Anticommuting sets for the transverse-field Ising model on a graph of six sites and ten bonds

Each site has a spin ½ with Pauli matrices X, Y, Z, and a string is a product of these. Enclose the lowest eigenvalue E₀ of
  (a) H = Z₁Z₂ + Z₁Z₃ + 2Z₁Z₄ + Z₂Z₄ + 2Z₂Z₅ − 3Z₃Z₄ − 3Z₃Z₅ + Z₃Z₆ + Z₄Z₆ + 2Z₅Z₆ − X₁ − X₂ − 4X₃ − 4X₄ − X₅ − X₆
  (b) H = −2Z₁Z₂ − 2Z₁Z₃ − 2Z₁Z₄ − 2Z₂Z₄ − 2Z₂Z₅ − 2Z₃Z₄ − 2Z₃Z₅ − 2Z₃Z₆ − 2Z₄Z₆ − 2Z₅Z₆ − X₁ − X₂ − X₃ − X₄ − X₅ − X₆

Bounds are rounded outwards (lower ones down, upper ones up). Percentages come from the rounded numbers as printed.

(a) Giving each term its own lowest eigenvalue, E₀ ≥ −29. These terms anticommute:
  Z₁Z₂ with X₁, X₂
  Z₁Z₃ with X₁, X₃
  Z₁Z₄ with X₁, X₄
  Z₂Z₄ with X₂, X₄
  Z₂Z₅ with X₂, X₅
  Z₃Z₄ with X₃, X₄
  Z₃Z₅ with X₃, X₅
  Z₃Z₆ with X₃, X₆
  Z₄Z₆ with X₄, X₆
  Z₅Z₆ with X₅, X₆
A sum Σ aP of mutually anticommuting strings squares to Σ a², so it is at least −√(Σ a²). Splitting the terms into such groups,
  −X₁ + 2Z₁Z₄ ≥ −√(1 + 4) = −√5
  −X₂ + Z₁Z₂ ≥ −√(1 + 1) = −√2
  −4X₃ − 3Z₃Z₅ ≥ −√(16 + 9) = −5
  −4X₄ − 3Z₃Z₄ ≥ −√(16 + 9) = −5
  −X₅ + 2Z₂Z₅ ≥ −√(1 + 4) = −√5
  −X₆ + 2Z₅Z₆ ≥ −√(1 + 4) = −√5
  Z₁Z₃ + Z₂Z₄ + Z₃Z₆ + Z₄Z₆ ≥ −4 (term by term)
and E₀ ≥ −14 − √2 − 3√5 ≥ −22.1225.

Putting a = ⟨P⟩ gives Σ⟨P⟩² ≤ 1 on any such set. These inequalities can be added with weights, even where the sets overlap. The weighted sets
  2 × {Z₁Z₂, X₁}
  1 × {Z₁Z₃, X₁}
  1 × {Z₁Z₃, X₃}
  4 × {Z₁Z₄, X₄}
  2 × {Z₂Z₄, X₄}
  3 × {Z₃Z₄, X₃}
  3 × {Z₃Z₄, X₄}
  3 × {Z₂Z₅, X₂}
  1 × {Z₂Z₅, X₅}
  6 × {Z₃Z₅, X₃}
  1 × {Z₃Z₆, X₃}
  1 × {Z₃Z₆, X₆}
  2 × {Z₄Z₆, X₄}
  2 × {Z₅Z₆, X₅}
  2 × {Z₅Z₆, X₆}
add up to 2⟨Z₁Z₂⟩² + 2⟨Z₁Z₃⟩² + 4⟨Z₁Z₄⟩² + 2⟨Z₂Z₄⟩² + 4⟨Z₂Z₅⟩² + 6⟨Z₃Z₄⟩² + 6⟨Z₃Z₅⟩² + 2⟨Z₃Z₆⟩² + 2⟨Z₄Z₆⟩² + 4⟨Z₅Z₆⟩² + 3⟨X₁⟩² + 3⟨X₂⟩² + 11⟨X₃⟩² + 11⟨X₄⟩² + 3⟨X₅⟩² + 3⟨X₆⟩² ≤ 34. By Cauchy–Schwarz, with each squared coupling divided by its coefficient in that sum,
  ⟨H⟩² ≤ 34·(1/2 + 1/2 + 4/4 + 1/2 + 4/4 + 9/6 + 9/6 + 1/2 + 1/2 + 4/4 + 1/3 + 1/3 + 16/11 + 16/11 + 1/3 + 1/3) = 14297/33,
so E₀ ≥ −20.8145.

For an upper bound, take these blocks side by side (unnormalized, with Z = 1 on ↑):
  2|↑↑⟩ + |↑↓⟩ + 7|↓↑⟩ + 2|↓↓⟩ on sites 1 and 4, with ⟨X₁⟩ = ⟨X₄⟩ = 16/29, ⟨Z₁⟩ = −24/29, ⟨Z₄⟩ = 24/29, ⟨Z₁Z₄⟩ = −21/29
  |↑⟩ + 4|↓⟩ on site 2, with ⟨X₂⟩ = 8/17, ⟨Z₂⟩ = −15/17
  4|↑↑⟩ + |↓↑⟩ on sites 3 and 5, with ⟨X₃⟩ = 8/17, ⟨Z₃⟩ = ⟨Z₃Z₅⟩ = 15/17, ⟨X₅⟩ = 0, ⟨Z₅⟩ = 1
  |↑⟩ + 6|↓⟩ on site 6, with ⟨X₆⟩ = 12/37, ⟨Z₆⟩ = −35/37
A term's mean is the product of its parts' means in the blocks. This gives ⟨H⟩ = (−24/29)·(−15/17) + (−24/29)·(15/17) + 2·(−21/29) + (−15/17)·(24/29) + 2·(−15/17) − 3·(15/17)·(24/29) − 3·(15/17) + (15/17)·(−35/37) + (24/29)·(−35/37) + 2·(−35/37) − 16/29 − 8/17 − 4·(8/17) − 4·(16/29) − 12/37 ≤ −17.7262.

Hence −20.8145 ≤ E₀ ≤ −17.7262, a gap of 17% of the trial energy's depth below the spectrum's mean (at 0). Numerically (uncertified) E₀ ≈ −17.9294, so the lower bound has 93% of the slack. In the numerical ground state the sets have Σ⟨P⟩² ≈ 0.81, 0.85, 0.74, 0.80, 0.82, 0.78, 0.85, 0.98, 0.77, 0.96, 0.92, 0.76, 0.92, 0.92, 0.97. Equality in the bound would need, among other things, ⟨Z₁Z₂⟩ ≈ −0.82, ⟨X₅⟩ ≈ 0.54 and ⟨Z₃Z₄⟩ ≈ 0.82, where that state has 0.65, 0.22 and 0.71.

(b) Term by term, E₀ ≥ −26. Grouping the terms,
  −X₁ − 2Z₁Z₂ ≥ −√(1 + 4) = −√5
  −X₂ − 2Z₂Z₄ ≥ −√(1 + 4) = −√5
  −X₃ − 2Z₁Z₃ ≥ −√(1 + 4) = −√5
  −X₄ − 2Z₁Z₄ ≥ −√(1 + 4) = −√5
  −X₅ − 2Z₂Z₅ ≥ −√(1 + 4) = −√5
  −X₆ − 2Z₃Z₆ ≥ −√(1 + 4) = −√5
  −2Z₃Z₄ − 2Z₃Z₅ − 2Z₄Z₆ − 2Z₅Z₆ ≥ −8 (term by term)
and E₀ ≥ −8 − 6√5 ≥ −21.4165.

The weighted sets
  1 × {Z₁Z₂, X₁}
  1 × {Z₁Z₂, X₂}
  2 × {Z₁Z₃, X₁}
  2 × {Z₁Z₄, X₄}
  2 × {Z₂Z₄, X₂}
  1 × {Z₃Z₄, X₃}
  1 × {Z₃Z₄, X₄}
  1 × {Z₂Z₅, X₂}
  1 × {Z₂Z₅, X₅}
  2 × {Z₃Z₅, X₃}
  2 × {Z₃Z₆, X₆}
  1 × {Z₄Z₆, X₄}
  1 × {Z₄Z₆, X₆}
  2 × {Z₅Z₆, X₅}
add up to 2⟨Z₁Z₂⟩² + 2⟨Z₁Z₃⟩² + 2⟨Z₁Z₄⟩² + 2⟨Z₂Z₄⟩² + 2⟨Z₂Z₅⟩² + 2⟨Z₃Z₄⟩² + 2⟨Z₃Z₅⟩² + 2⟨Z₃Z₆⟩² + 2⟨Z₄Z₆⟩² + 2⟨Z₅Z₆⟩² + 3⟨X₁⟩² + 4⟨X₂⟩² + 3⟨X₃⟩² + 4⟨X₄⟩² + 3⟨X₅⟩² + 3⟨X₆⟩² ≤ 20. By Cauchy–Schwarz,
  ⟨H⟩² ≤ 20·(4/2 + 4/2 + 4/2 + 4/2 + 4/2 + 4/2 + 4/2 + 4/2 + 4/2 + 4/2 + 1/3 + 1/4 + 1/3 + 1/4 + 1/3 + 1/3) = 1310/3,
so E₀ ≥ −20.8966.

For an upper bound, take these blocks side by side:
  |↑↓↓⟩ + |↓↑↓⟩ + 7|↓↓↓⟩ on sites 1, 2 and 4, with ⟨X₁⟩ = ⟨X₂⟩ = 14/51, ⟨Z₁⟩ = ⟨Z₂⟩ = −49/51, ⟨X₄⟩ = 0, ⟨Z₄⟩ = −1, ⟨Z₁Z₂⟩ = 47/51, ⟨Z₁Z₄⟩ = ⟨Z₂Z₄⟩ = 49/51
  |↓↑↓⟩ + |↓↓↑⟩ + 7|↓↓↓⟩ on sites 3, 5 and 6, with ⟨X₃⟩ = 0, ⟨Z₃⟩ = −1, ⟨X₅⟩ = ⟨X₆⟩ = 14/51, ⟨Z₅⟩ = ⟨Z₆⟩ = −49/51, ⟨Z₃Z₅⟩ = ⟨Z₃Z₆⟩ = 49/51, ⟨Z₅Z₆⟩ = 47/51
This gives ⟨H⟩ = −2·(47/51) − 2·(−49/51)·(−1) − 2·(49/51) − 2·(49/51) − 2·(−49/51)·(−49/51) − 2·(−1)·(−1) − 2·(49/51) − 2·(49/51) − 2·(−1)·(−49/51) − 2·(47/51) − 14/51 − 14/51 − 14/51 − 14/51 ≤ −20.1599.

Hence −20.8966 ≤ E₀ ≤ −20.1599, a gap of 3.7% of the trial energy's depth below the spectrum's mean (at 0). Numerically E₀ ≈ −20.4597, so the lower bound has 59% of the slack. In the ground state the sets have Σ⟨P⟩² ≈ 0.97, 0.97, 0.98, 0.97, 0.98, 0.98, 0.98, 0.97, 0.97, 0.97, 0.98, 0.97, 0.98, 0.97. Equality in the bound would need, among other things, ⟨X₃⟩ ≈ 0.32, ⟨X₁⟩ ≈ 0.32 and ⟨X₆⟩ ≈ 0.32, where that state has 0.13, 0.17 and 0.17.